Ground-state positivity for a compass model in a field on a triangle with three tails

Each site has a spin ½ with Pauli matrices X, Y, Z, and a string is a product of these. Without a trial state, bound ⟨O⟩ from below in every ground state, for
  (a) H = Z₁Z₂ + Y₁Y₃ + X₁X₄ + X₂X₃ + Y₂Y₅ + Z₃Z₆ − Z₁ − Z₂ − Z₃ − Z₄ − Z₅ − Z₆
    O = Z₄
  (b) H = 2Z₁Z₂ + 2Y₁Y₃ + 2X₁X₄ + 2X₂X₃ + 2Z₂Z₅ + 2Z₃Z₆ − Y₁ − Y₂ − Y₃ − Y₄ − Y₅ − Y₆
    O = Y₆
  (c) H = −Y₁Y₂ − X₁X₃ − Z₁Z₄ − X₂X₃ − Z₂Z₅ − Z₃Z₆ − X₁ − X₂ − X₃ − X₄ − X₅ − X₆
    O = X₄

Lower bounds are rounded down. Percentages come from the rounded numbers as printed.

(a) No operator A can lower a ground state's energy E₀, so ⟨A†[H, A]⟩ = ⟨A†(H − E₀)A⟩ ≥ 0. Write Re for the Hermitian part. Squares have nonnegative means in any state. Take
  A₁ = 3Y₄ − 4iX₄
    [H, A₁] = 6iX₁Z₄ + 6iX₄ − 8Y₄
    Re(A₁†[H, A₁]) = −48 − 18X₁X₄ + 50Z₄
  A₂ = 2 + 3X₁X₄ + 2iX₁Y₄
    A₂†A₂ = 17 + 12X₁X₄ − 12Z₄
Let W = 2Re(A₁†[H, A₁]) + 3A₂†A₂, and compare it with O term by term:
operator | coefficient in W | in 64·O
Z₄ | 2·50 + 3·(−12) = 64 | 64
X₁X₄ | 2·(−18) + 3·12 = 0 | 0
1 | 2·(−48) + 3·17 = −45 | 0
So 64·O = W + 45. As ⟨W⟩ ≥ 0, ⟨O⟩ ≥ 45/64 ≥ 0.7031.

Numerically (uncertified) the least mean is 0.890, of which the bound proves 79%.

(b) Take
  A₁ = 7Z₆ + 3iX₆
    [H, A₁] = −12Z₃Y₆ − 14iX₆ − 6Z₆
    Re(A₁†[H, A₁]) = −84 − 36Z₃Z₆ + 116Y₆
  A₂ = 9 + 10Z₃Z₆ + 5iZ₃X₆
    A₂†A₂ = 206 + 180Z₃Z₆ − 100Y₆
Let W = 5Re(A₁†[H, A₁]) + A₂†A₂:
operator | in W | in 480·O
Y₆ | 5·116 − 100 = 480 | 480
Z₃Z₆ | 5·(−36) + 180 = 0 | 0
1 | 5·(−84) + 206 = −214 | 0
So 480·O = W + 214. Thus ⟨O⟩ ≥ 107/240 ≥ 0.4458.

Numerically the mean is 0.739, of which the bound proves 60%.

(c) Take
  A₁ = 4Z₄ − 3iY₄
    [H, A₁] = 6Z₁X₄ + 8iY₄ − 6Z₄
    Re(A₁†[H, A₁]) = −48 + 18Z₁Z₄ + 50X₄
  A₂ = 3Z₄ − 2iY₄ − 2Z₁
    A₂†A₂ = 17 − 12X₄ − 12Z₁Z₄
Let W = 2Re(A₁†[H, A₁]) + 3A₂†A₂:
operator | in W | in 64·O
X₄ | 2·50 + 3·(−12) = 64 | 64
Z₁Z₄ | 2·18 + 3·(−12) = 0 | 0
1 | 2·(−48) + 3·17 = −45 | 0
So 64·O = W + 45. Thus ⟨O⟩ ≥ 45/64 ≥ 0.7031.

Numerically the mean is 0.949, of which the bound proves 74%.